A metal ion with 7 nuclei, in a field

An electron spin 1/2 has H = 40 Sᶻ + Σ A S·I (model values, MHz) with 1 × ⁵¹V (I = 7/2, A = 15), 2 × ³¹P (I = 1/2, A = 6) and 4 × ¹⁴N (I = 1, A = 5). Bound the lowest energy E at M = Sᶻ + Σ Iᶻ = −4, 0 and 6.

Bounds are rounded outwards (lower ones down, upper ones up), and the pieces' minima and the coefficients in Hψ/ψ are rounded down. Gains and percentages come from the printed bounds.

A star of bonds has no sign problem, so by Perron–Frobenius each group's total spin K is maximal in the lowest state, K = (7/2, 1, 4). Give each a piece A S·K + βSᶻ − μm, with m = Sᶻ + Kᶻ. These sum to H − μM if Σβ = 40 + 2μ, and then E ≥ μM + the sum of their minima. Their lower Breit–Rabi levels are −A/4 − μm − ½√(A²(K+½)² + 2Aβm + β²), or AK/2 ± β/2 − μm in the stretched states m = ±(K+½). With μ = 0, β = (23, 11, 6) gives E ≥ −43.117 − 9.686 − 14.964 = −67.767 at every M.

Barta's bound is E ≥ min Hψ/ψ for any ψ > 0, with the off-diagonal elements made negative. View a group as 2K qubits with n up, and take ψ = Π zⁿ. To the diagonal energy, flip-flops add −Σ|A|z(2K − n)/2 with the electron up, and −Σ|A|n/(2z) with it down.

M = −4. The basis state Sᶻ = −1/2, Kᶻ = (3/2, −1, −4) gives E ≤ −(40 + 15×3/2 − 6×1 − 5×4)/2 = −18.25. With μ = −2 the minima are:
  A = 15, β = 16, at m = −1: −3.75 − 2 − ½√(60² − 480 + 16²) ≥ −34.802
  A = 6, β = 4, at m = −1/2: −1.5 − 1 − ½√(9² − 24 + 4²) ≥ −6.773
  A = 5, β = 16, at m = −5/2: −1.25 − 5 − ½√(22.5² − 400 + 16²) ≥ −15.767
So E ≥ −34.802 − 6.773 − 15.767 + 8 = −49.342. With z = (0.9, 0.23, 0.19), Hψ/ψ is at least:
  electron up, Σn = 4: −71.68 + 14.25n₁ + 3.69n₂ + 2.975n₃, least at (0, 0, 4): −59.78
  electron down, Σn = 5: 19.25 − 15.834n₁ − 16.044n₂ − 15.658n₃, least at (3, 2, 0): −60.34
So E ≥ −60.34 by Barta. Diagonalizing 27 states certifies [−42.4679, −42.4678], with ⟨Kᶻ⟩ ≈ (−0.47, −0.62, −2.82).

M = 0. The basis state Sᶻ = −1/2, Kᶻ = (7/2, 1, −4) gives E ≤ −(40 + 15×7/2 + 6×1 − 5×4)/2 = −39.25. With μ = −1.7 the minima are:
  A = 15, β = 14.6, at m = 1: −3.75 + 1.7 − ½√(60² + 438 + 14.6²) ≥ −34.651
  A = 6, β = 6, at m = −1/2: −1.5 − 0.85 − ½√(9² − 36 + 6²) ≥ −6.850
  A = 5, β = 16, at m = −3/2: −1.25 − 2.55 − ½√(22.5² − 240 + 16²) ≥ −15.227
So E ≥ −34.651 − 6.850 − 15.227 = −56.728. With z = (1.4, 1.4, 1), Hψ/ψ is at least:
  electron up, Σn = 8: −121.15 + 18n₁ + 7.2n₂ + 5n₃, least at (0, 0, 8): −81.15
  electron down, Σn = 9: 19.25 − 12.858n₁ − 5.143n₂ − 5n₃, least at (7, 2, 0): −81.042
So E ≥ −81.15 by Barta. Diagonalizing 46 states certifies [−51.026, −51.025], with ⟨Kᶻ⟩ ≈ (1.45, −0.09, −1.08).

M = 6. The basis state Sᶻ = −1/2, Kᶻ = (7/2, 1, 2) gives E ≤ −(40 + 15×7/2 + 6×1 + 5×2)/2 = −54.25. With μ = −1.3 the minima are:
  A = 15, β = 12, at m = 3: −3.75 + 3.9 − ½√(60² + 1080 + 12²) ≥ −34.578
  A = 6, β = 8, at m = 1/2: −1.5 + 0.65 − ½√(9² + 48 + 8²) ≥ −7.797
  A = 5, β = 17.4, at m = 3/2: −1.25 + 1.95 − ½√(22.5² + 261 + 17.4²) ≥ −15.656
So E ≥ −34.578 − 7.797 − 15.656 − 7.8 = −65.831. With z = (4.61, 13, 15.8), Hψ/ψ is at least:
  electron up, Σn = 14: −655.275 + 42.075n₁ + 42n₂ + 42n₃, least at (4, 2, 8): −66.975
  electron down, Σn = 15: 19.25 − 9.127n₁ − 3.231n₂ − 2.659n₃, least at (7, 2, 6): −67.055
So E ≥ −67.055 by Barta. Diagonalizing 15 states certifies [−60.567, −60.566], with ⟨Kᶻ⟩ ≈ (3.08, 0.75, 2.60).

Each bound's distance from the upper end of E's enclosure, relative to that end's gain below the basis state. The last two bounds optimize a log ψ that is quadratic in the n's:
M | gain | pieces | Barta | quadratic, lower | quadratic, upper
−4 | 24.2178 | 28% | 74% | −42.58 (0.46%) | −42.4673 (<0.01%)
0 | 11.775 | 48% | 256% | −52.08 (9.0%) | −51.007 (0.15%)
6 | 6.316 | 83% | 103% | −61.05 (7.7%) | −60.545 (0.33%)